The one-dimensional exponential model of He–H–H

Four electrons on a continuous line repel by w(r) = exp(−r/2), in atomic units. Fixed nuclei of charges 2, 1 and 1 at x = −2.5, 0 and 2.5 attract each with v(x) = −2 exp(−|x + 2.5|/2) − exp(−|x|/2) − exp(−|x − 2.5|/2). E is the lowest singlet, and E′ the lowest triplet. Nuclear repulsion is not included.

Bounds, including those on v, orbital energies and Onsager's cost, are rounded outwards (lower ones down, upper ones up). Gaps and the percentage recovered come from the printed numbers.

Cutting the line at ±16 with Neumann conditions can only lower E, and v ≥ −0.003 outside. With one, two, three or four electrons out there, their repulsion dropped and the rest bounded as below, the energy is at least −3.791 − 0.003 = −3.794, −3.003 − 2 × 0.003 = −3.009, −1.767 − 3 × 0.003 = −1.776 or −4 × 0.003 = −0.012. So a lower bound for |x| < 16 holds on the whole line, up to −3.794.

At the nuclei, v(−2.5) = −2 − exp(−1.25) − exp(−2.5) = −2.369, v(0) = −2 exp(−1.25) − 1 − exp(−1.25) = −1.860 and v(2.5) = −2 exp(−2.5) − exp(−1.25) − 1 = −1.451. Inside the cuts, orbitals 1 to 5 have energies of at least −1.767, −1.371, −1.004, −0.675, −0.382. Dropping w gives E ≥ −2 × 1.767 − 2 × 1.371 = −6.276.

Onsager: w is positive definite, so the four electrons with countercharges 1.4, 0.9 and 0.8 at −2.5, 0 and 2.5 have energy ≥ 0, self-terms included. In place of their repulsion, v becomes −0.6 exp(−|x + 2.5|/2) − 0.1 exp(−|x|/2) − 0.2 exp(−|x − 2.5|/2), at a cost of ½(4 + 1.4² + 0.9² + 0.8²)w(0) + 1.98w(2.5) + 1.12w(5) ≤ 4.365. The new levels inside the cuts give E ≥ −2 × 0.372 − 2 × 0.169 − 4.365 = −5.447, recovering 40% of w's effect (about 2.09).

A preliminary trial state gives E ≤ −4.18. Bazley's inequality w ≥ P[P(w + c)⁻¹P]⁻¹P − c holds for any projection P and shift c > 0. If P keeps the orbital products with energy under the cutoff −4.18 + 6c, all others stay at or above −4.18, and a finite matrix gives the bound. Projected singly, the pairs in the orbitals (1,1,2,2), even or odd under exchange, would trade means for harmonic means:
pair | number | ⟨w⟩ | 1/⟨1/(w + 0.05)⟩ − 0.05
(1,1) even | 1 | 0.608 | 0.507
(1,2) odd | 3 | 0.404 − 0.107 ≈ 0.297 | 0.231
(1,2) even | 1 | 0.404 + 0.107 ≈ 0.511 | 0.354
(2,2) even | 1 | 0.470 | 0.294
First order is about −6.276 + 0.608 + 3 × 0.297 + 0.511 + 0.470 ≈ −3.796. The cutoff −3.88 keeps 94 singlets and gives −4.214. The best trial state's main configurations in the first eight orbitals have these uncertified weights.
orbitals | energy | in that matrix's lowest state | in the best trial state
(1,1,2,2) | −2 × 1.767 − 2 × 1.371 = −6.276 | 0.4687 | 0.4644
(1,1,2,3) | −2 × 1.767 − 1.371 − 1.004 = −5.909 | 0.2854 | 0.2837
(1,1,2,4) | −2 × 1.767 − 1.371 − 0.675 = −5.580 | 0.1251 | 0.1269
(1,2,2,3) | −1.767 − 2 × 1.371 − 1.004 = −5.513 | 0.0610 | 0.0568
(1,1,2,5) | −2 × 1.767 − 1.371 − 0.382 = −5.287 | 0.0119 | 0.0111
(1,2,3,4) | −1.767 − 1.371 − 1.004 − 0.675 = −4.817 | 0.0093 | 0.0100
(1,2,3,3) | −1.767 − 1.371 − 2 × 1.004 = −5.146 | 0.0075 | 0.0082
all others | – | 0.0311 | 0.0389

Rayleigh–Ritz with walls at ±16 gives upper bounds, and gaps are relative to w's effect, 2.09.
c | cutoff | Neumann states | lower | upper | gap | time
0.05 | −3.88 | 94 | −4.214 | −4.185 | 1.4% | 70 ms
0.15 | −3.28 | 242 | −4.202 | −4.187 | 0.72% | 0.12 s
0.3 | −2.38 | 784 | −4.1952 | −4.1886 | 0.32% | 0.44 s
So −4.1952 ≤ E ≤ −4.1886. The trial state has ⟨Σw⟩ ≈ 1.75 and largest natural occupations 1.982, 1.887, 0.110, 0.016, with 1.86, 1.01 and 1.13 electrons nearest to x = −2.5, 0 and 2.5.

The same method encloses the other state.
state | bound without w (inside the cuts) | main orbitals and weight | lower | upper | minus E
lowest triplet | −5.909 | (1,1,2,3), 65% | −4.0515 | −4.0452 | [0.1371, 0.1500]

Moving the three nuclei gives:
spacings | nuclear repulsion | that plus E | E′ − E
1.5, 1.5 | 3w(1.5) + 2w(3) = 1.8634 | [−3.0576, −3.0494] | [0.2247, 0.2459]
2, 2 | 3w(2) + 2w(4) = 1.3743 | [−3.1527, −3.1454] | [0.1908, 0.2090]
2.5, 2.5 | 3w(2.5) + 2w(5) = 1.02368 | [−3.1716, −3.1649] | [0.1371, 0.1500]
3, 3 | 3w(3) + 2w(6) = 0.7690 | [−3.167, −3.156] | [0.077, 0.099]
4, 4 | 3w(4) + 2w(8) = 0.4426 | [−3.146, −3.134] | [0.012, 0.036]
So along this path the total has a local minimum between (2, 2) and (4, 4).